The best order of 6 unequal parallel dipoles on a ring

6 classical particles move on a circle of radius 1: 2 of kind A (moment q = 1), 2 of kind B (moment q = 3) and 2 of kind C (moment q = 6). A pair at chord distance r adds qq′/r³. Find the order in the ground state, and enclose its energy E₀.

Bounds, including the cost of other orders, are rounded outwards (lower ones down, upper ones up), and the closest rival's energy down and its slack up. Percentages come from the printed bounds.

Clusters first. Each pair is best off diametrically opposite, which gives AA 1 × 0.125, AB 4 × 0.375, AC 4 × 0.75, BB 1 × 1.125, BC 4 × 2.25, CC 1 × 4.5. So E₀ ≥ 19.25. The sum of a triple's three such pair energies has the minimum (certified as below) AAB 1.286 (×2), AAC 2.255 (×2), ABB 2.720 (×2), ABC 4.675 (×8), ACC 7.991 (×2), BBC 8.485 (×2), BCC 13.529 (×2). Each pair lies in 4 triples, and dividing the total by 4 gives E₀ ≥ 27.48. The 15 clusters of 4, divided by 6, give 37.18. The 6 clusters of 5, divided by 4, give 48.83.

In a fixed cyclic order a pair's angle θ stays between 0 and 2π, and with r = 2 sin(θ/2) its energy has a second derivative of at least (3/32)qq′. Under shifts δ with Σqδ = 0, the pairs' Taylor terms ½ × (3/32)qq′(δ − δ′)² add up to (15/16)Σqδ², as Σq = 20. So trial angles with net torques G (per radian) bound their whole order by E ≥ E_trial − Σ (4/15)G²/q. Take ABBCAC at 0, 49, 111, 184, 243, 302 degrees. For each later particle, a row gives the distance, the pair energy and the torque on that particle, each calculated from the angles.
A₁ | 0.829, 5.2584, 17.308 | 1.648, 0.67, 0.691 | 1.999, 0.7514, −0.039 | 1.705, 0.2017, −0.185 | 0.97, 6.5818, −17.811
B₂ | 1.03, 8.2344, 20.557 | 1.848, 2.8532, 1.773 | 1.985, 0.3835, −0.071 | 1.608, 4.3316, −4.808
B₃ | 1.19, 10.691, 21.672 | 1.827, 0.4919, 0.328 | 1.991, 2.2814, −0.33
C₄ | 0.985, 6.2812, 16.653 | 1.714, 7.1452, 6.44
A₅ | 0.985, 6.2812, 16.653
particle | G | slack
A₁ | 0.036 | 0.00035
B₂ | −0.143 | 0.0018
B₃ | −0.422 | 0.016
C₄ | 0.313 | 0.0044
A₅ | 0.072 | 0.0014
C₆ | 0.144 | 0.00092
The rows' pair energies sum to 13.4633 + 15.8027 + 13.4643 + 13.4264 + 6.2812. The minimum for ABBCAC is therefore in [62.413, 62.438].

trial for ABBCAC | lower | upper | gap/E₀
equal spacing | −55 | 67 | 195%
equilibrium rounded to 5° | 44 | 63 | 30%
equilibrium rounded to 1° | 62.413 | 62.438 | 0.040%
equilibrium rounded to 0.1° | 62.4341 | 62.4367 | 0.0042%
Measured from the final upper bound, the cluster bounds leave 69%, 56%, 40% and 22%.

The closest rival, ABCABC, taken at 0, 49, 122, 180, 229, 302, has the torques −0.089, 0.103, −0.015, −0.089, 0.103, −0.015, so it can't go below its energy less its slack, 62.713 − 0.007 = 62.706. Certifying all 11 orders (up to rotation and reflection) at their equilibria, in interval arithmetic, took 0.02 s.
rank | order | spacings, each to the nearest degree | E, at least
1 | ABBCAC | 49, 62, 73, 59, 59, 58 | 62.4365
2 | ABCABC | 49, 73, 58, 49, 73, 58 | 62.712
3 | ABCBAC | 49, 73, 73, 49, 58, 58 | 62.728
4 | ABACBC | 49, 49, 58, 74, 74, 58 | 62.872
5 | ABCACB | 48, 73, 59, 59, 73, 48 | 62.919
6 | AACBBC | 38, 57, 73, 62, 73, 57 | 63.186
7 | ABBACC | 49, 61, 49, 58, 86, 58 | 63.358
8 | AABCBC | 37, 48, 72, 73, 73, 57 | 63.91
9 | ABABCC | 48, 48, 48, 73, 86, 58 | 63.95
10 | AABBCC | 37, 47, 61, 73, 86, 56 | 64.50
11 | AABCCB | 36, 47, 72, 85, 72, 47 | 65.20
The first equilibrium's energy is at most 62.4366. So 62.4365 ≤ E₀ ≤ 62.4366, and the ground state is ABBCAC. Any inequivalent order costs at least 0.27 more, about 0.43% of E₀.